Ground-state bootstrap of a loop of four Josephson junctions

Superconducting islands 1, 2 and 3 and the ground, 0, are joined by the junctions 1–0, 1–3 (two pairs at a time), 2–0 (area 0.5) and 2–3. A junction of the default area, 1, has capacitance C and Josephson energy 10, in units of e²/2C. A further capacitance C joins each of 1–0, 2–0 and 3–0. H = 4nᵀc⁻¹n + V, where c is the capacitance matrix in units of C, nⱼ = −i ∂/∂φⱼ counts Cooper pairs, with no cut-off, and
  V = −10 cos φ₁ − 5 cos φ₂ − 10 cos(φ₂ − φ₃) − 10 cos(2φ₁ − 2φ₃).
Bound the ground energy E₀ on both sides.

Bounds, including derived ones, are rounded outwards (lower ones down, upper ones up). Gaps and growth factors come from the printed numbers.

Here c = [3, 0, −1; 0, 2.5, −1; −1, −1, 3], so the charging energy is (26n₁² + 8n₁n₂ + 20n₁n₃ + 32n₂² + 24n₂n₃ + 30n₃²)/17. The ground state is invariant under (φ₁, φ₂, φ₃) → (−φ₁, −φ₂, −φ₃). For an angle θ, write i[H, θ] = 2κm with [θ, m] = i, and V′ = i[m, V]. The stationarity of m sin tθ is the recursion 2κt⟨m cos tθ m⟩ = ⟨V′ sin tθ⟩ − ½κt³⟨cos tθ⟩. For instance, at t = 1:
  θ = 2φ₁ − 2φ₃: κ = 144/17, m = (4n₁ − 2n₂ − 5n₃)/18, V′ = (20 sin φ₁ − 5 sin φ₂ + 15 sin(φ₂ − φ₃) + 90 sin(2φ₁ − 2φ₃))/9
    ⟨m cos θ m⟩ = (1530 + 340⟨cos(φ₁ − 2φ₃)⟩ − 1296⟨cos(2φ₁ − 2φ₃)⟩ + 255⟨cos(2φ₁ − φ₂ − φ₃)⟩ − 340⟨cos(3φ₁ − 2φ₃)⟩ + 85⟨cos(2φ₁ + φ₂ − 2φ₃)⟩ − 85⟨cos(2φ₁ − φ₂ − 2φ₃)⟩ − 255⟨cos(2φ₁ + φ₂ − 3φ₃)⟩ − 1530⟨cos(4φ₁ − 4φ₃)⟩)/5184
  θ = φ₁: κ = 26/17, m = (13n₁ + 2n₂ + 5n₃)/13, V′ = (130 sin φ₁ + 10 sin φ₂ − 30 sin(φ₂ − φ₃) + 160 sin(2φ₁ − 2φ₃))/13
    ⟨m cos θ m⟩ = (1105 − 169⟨cos φ₁⟩ − 1105⟨cos 2φ₁⟩ − 85⟨cos(φ₁ + φ₂)⟩ + 85⟨cos(φ₁ − φ₂)⟩ + 255⟨cos(φ₁ + φ₂ − φ₃)⟩ + 1360⟨cos(φ₁ − 2φ₃)⟩ − 255⟨cos(φ₁ − φ₂ + φ₃)⟩ − 1360⟨cos(3φ₁ − 2φ₃)⟩)/676

For a real periodic F, H is the local energy ε = (H exp F)/exp F plus a positive form in the operators ∂ⱼ − ∂ⱼF. Take
  F = 1.2 cos φ₁ + cos φ₂ + cos(φ₂ − φ₃) + 0.6 cos(2φ₁ − 2φ₃)
  ∂₁F = −1.2 sin φ₁ − 1.2 sin(2φ₁ − 2φ₃)
  ∂₂F = −sin φ₂ − sin(φ₂ − φ₃)
  ∂₃F = sin(φ₂ − φ₃) + 1.2 sin(2φ₁ − 2φ₃)
  ε = (−1991 − 3470 cos φ₁ − 1325 cos φ₂ − 500 cos φ₃ + 468 cos 2φ₁ + 120 cos(φ₁ + φ₂) − 120 cos(φ₁ − φ₂) + 400 cos 2φ₂ − 3300 cos(φ₂ − φ₃) − 180 cos(φ₁ + φ₂ − φ₃) − 576 cos(φ₁ − 2φ₃) + 180 cos(φ₁ − φ₂ + φ₃) + 500 cos(2φ₂ − φ₃) − 2090 cos(2φ₁ − 2φ₃) − 360 cos(2φ₁ − φ₂ − φ₃) + 475 cos(2φ₂ − 2φ₃) + 576 cos(3φ₁ − 2φ₃) − 240 cos(2φ₁ + φ₂ − 2φ₃) + 240 cos(2φ₁ − φ₂ − 2φ₃) + 360 cos(2φ₁ + φ₂ − 3φ₃) + 648 cos(4φ₁ − 4φ₃))/425
A sum of squares proves ε ≥ −24.9, so E₀ ≥ −24.9.

At level L, an operator O combines products of up to L of V's exponentials, and of up to L − 1 with one nⱼ. Every state has ⟨O†O⟩ ≥ 0, and the ground state is stationary and has ⟨O†[H, O]⟩ ≥ 0 too. The least and greatest ⟨H⟩ that they allow bound E₀, by exactly checked semidefinite duals. The gap is from the lower bound to the best trial energy, relative to the zero-point energy, E₀ − min V ≈ 12.2.

L | operators | lower, from ⟨O†O⟩ alone | lower | upper | gap | seconds
1 | 12 | −24.1 | −23.79 | none | 0.082 | 0.08
2 | 68 | −22.820 | −22.802 | −13.0 | 0.0011 | 12

Trial states give E₀ ≤ −20.0 (a product state) and E₀ ≤ −22.789 (all |nⱼ| ≤ 13). With constraints left out at level 2:

restriction | lower | distance from the best trial energy grows by
no exponential multiplies an nⱼ | −22.94 | ×12
only multiples of one term's angle | −22.839 | ×3.8
no new operator uses φ₂ − φ₃ | −22.866 | ×5.9

The constraints bound other means too. The last two columns are uncertified.

mean of | certified at level 2, with ⟨H⟩ ≤ the trial energy | an optimum of ⟨O†O⟩ ≥ 0 at level 1 | product state
cos φ₁ | [0.8824, 0.8846] | 0.88 | 0.92
cos(2φ₁ − 2φ₃) | [0.6836, 0.6894] | 0.70 | 0.51
cos φ₂ | [0.8400, 0.8448] | 0.84 | 0.87
cos(φ₂ − φ₃) | [0.8527, 0.8551] | 0.85 | 0.80

O = −0.8 sin φ₁ − sin φ₂ + 0.3 sin(φ₂ − φ₃) + 0.1 sin(2φ₁ − 2φ₃) has zero mean, ⟨O[H, O]⟩ ≤ 2.287 and ⟨O²⟩ ≥ 0.46, so E₁ − E₀ ≤ 4.972 (diagonalization gives 4.737). The harmonic approximation min V + ½Σω, with min V ≈ −35 and ω ≈ 5.11, 7.29, 13.57, gives −22.015, which is provably too high.